Cutting an acyclic C₁₃H₁₅ cation into fragments: lower bounds in the Hubbard model

The neutral parent is C₁₃H₁₅, with the SMILES [CH2]C(=C)C(C=C([CH2])[CH2])=CC=CC=C. Its 13 carbons, numbered in that order, have one π orbital each, and the 12 bonds are 1–2–3, 4–5–6–7, 9–10–11–12–13, 2–4, 4–9 and 6–8. The Hamiltonian is H = −t Σ hᵢⱼ + U Σ nᵢ↑nᵢ↓, where hᵢⱼ = Σσ (c†ᵢσ cⱼσ + h.c.) hops along a bond. Here t = 1 and U = 8, so energies are in units of t.

We bound E₀, the lowest energy of this finite lattice model with 12 π electrons, using interacting pieces of at most six atoms.

Bounds are rounded outwards (lower ones down, upper ones up). Gaps and percentages come from the printed numbers.

From above, the best determinant found, which breaks spin symmetry with |n↑ − n↓| up to 0.97, gives −3.991 and a matrix-product state of bond dimension 200 gives E₀ ≤ −5.465, with a hopping energy of −8.39. For a lower bound, put xᵢ = nᵢ − 1 and qᵢ = xᵢ²/2. Since Σxᵢ = −1, the on-site terms equal 8Σqᵢ − 4, and any multiple μ(Σxᵢ + 1) can be subtracted. If H is cut into pieces, E₀ is at least the sum of their lowest eigenvalues, each taken over all electron numbers N and spins S (Anderson's bound).

Start with the bonds. Each term is shared equally among those of the 12 pieces that contain it. Here μ = −3.6, which leaves a constant of −0.4. Like pieces share a row.

piece | how many | N, S | energy ≥
−h₁₂ + 8q₁ + (8/3)q₂ + 3.6x₁ + 1.2x₂ | 4 | 2, 0 | −0.775
−h₂₄ + (8/3)(q₂ + q₄) + 1.2(x₂ + x₄) | 1 | 2, 0 | −1.071
−h₄₅ + (8/3)q₄ + 4q₅ + 1.2x₄ + 1.8x₅ | 3 | 2, 0 | −0.953
−h₉,₁₀ + 4(q₉ + q₁₀) + 1.8(x₉ + x₁₀) | 3 | 2, 0 | −0.829
−h₁₂,₁₃ + 4q₁₂ + 8q₁₃ + 1.8x₁₂ + 3.6x₁₃ | 1 | 1, 1/2 | −0.705

So E₀ ≥ −0.4 − 4×0.775 − 1.071 − 3×0.953 − 3×0.829 − 0.705 = −10.622. The pieces' ground states disagree: ⟨q₁₂⟩ is 0.073 in {11, 12} but 0.275 in {12, 13} (the symmetry-averaged trial state has 0.054). Moving a little of a term to the piece where it contributes the higher energy raises the sum.

The next table tunes the shares, then adds a free-electron piece that spans the whole graph (its minimum is −Σ|one-electron levels|), and then lets overlapping pieces trade terms Sᵢ·Sⱼ, xᵢxⱼ and longer hops that cancel in the sum. Each entry has its own tuned μ. A piece that lies inside a larger one is dropped.

pieces | how many | atoms in each | equal | tuned | free piece | trades | gap/hopping energy | seconds
bonds | 12 | 2 | −10.614 | −10.525 | −9.941 | −9.941 | 53% | 2.2
stars (an atom and its neighbours) | 8 | 3–4 | −6.880 | −6.203 | −6.203 | −6.200 | 8.8% | 4.8
connected triples | 14 | 3 | −7.571 | −7.069 | −7.069 | −7.064 | 19% | 5.5
connected sets of four | 16 | 4 | −7.404 | −6.076 | −6.076 | −6.040 | 6.9% | 13
bonds with all their neighbours | 7 | 4–6 | −6.838 | −5.853 | −5.853 | −5.818 | 4.2% | 21

For the bonds with all their neighbours, the three steps remove 72%, 0% and 3% of the equal shares' gap.

Here is a whole certificate on the bonds with all their neighbours, with the shares from the column “tuned” rounded. Here μ = −2.65, which leaves a constant of −1.35. Three pieces are left with no terms. A piece's slack is its mean in the trial state less its bound.

piece | copies | N, S | energy ≥ | slack
−(h₁₂ + h₂₃ + h₂₄) − 0.65h₄₅ − 0.55h₄₉ + 8(q₁ + q₂ + q₃) + 5.6q₄ + 2.45q₅ + 2.05q₉ + 2.65(x₁ + x₂ + x₃) + 1.8x₄ + 0.75x₅ + 0.55x₉ | 1 | 5, 1/2 | −1.529 | 0.122
−0.35h₄₅ − (h₅₆ + h₆₇ + h₆₈) + 1.15q₄ + 5.55q₅ + 8(q₆ + q₇ + q₈) + 0.4x₄ + 1.9x₅ + 2.65(x₆ + x₇ + x₈) | 1 | 4, 1 | −1.154 | 0.070
−0.45h₄₉ − h₉,₁₀ − 0.6h₁₀,₁₁ + 1.25q₄ + 5.95q₉ + 6.35q₁₀ + 2.35q₁₁ + 0.45x₄ + 2.1x₉ + 1.95x₁₀ + 0.7x₁₁ | 1 | 4, 0 | −0.911 | 0.143
−0.4h₁₀,₁₁ − (h₁₁,₁₂ + h₁₂,₁₃) + 1.65q₁₀ + 5.65q₁₁ + 8(q₁₂ + q₁₃) + 0.7x₁₀ + 1.95x₁₁ + 2.65(x₁₂ + x₁₃) | 1 | 3, 1/2 | −0.939 | 0.083

So E₀ ≥ −1.35 − 1.529 − 1.154 − 0.911 − 0.939 = −5.883. The slacks add up to 0.418, which is this certificate's gap, and 34% of that lies in the piece on {4, 9, 10, 11}. The best entry in the table of all the cuts gives −5.818 ≤ E₀ ≤ −5.465.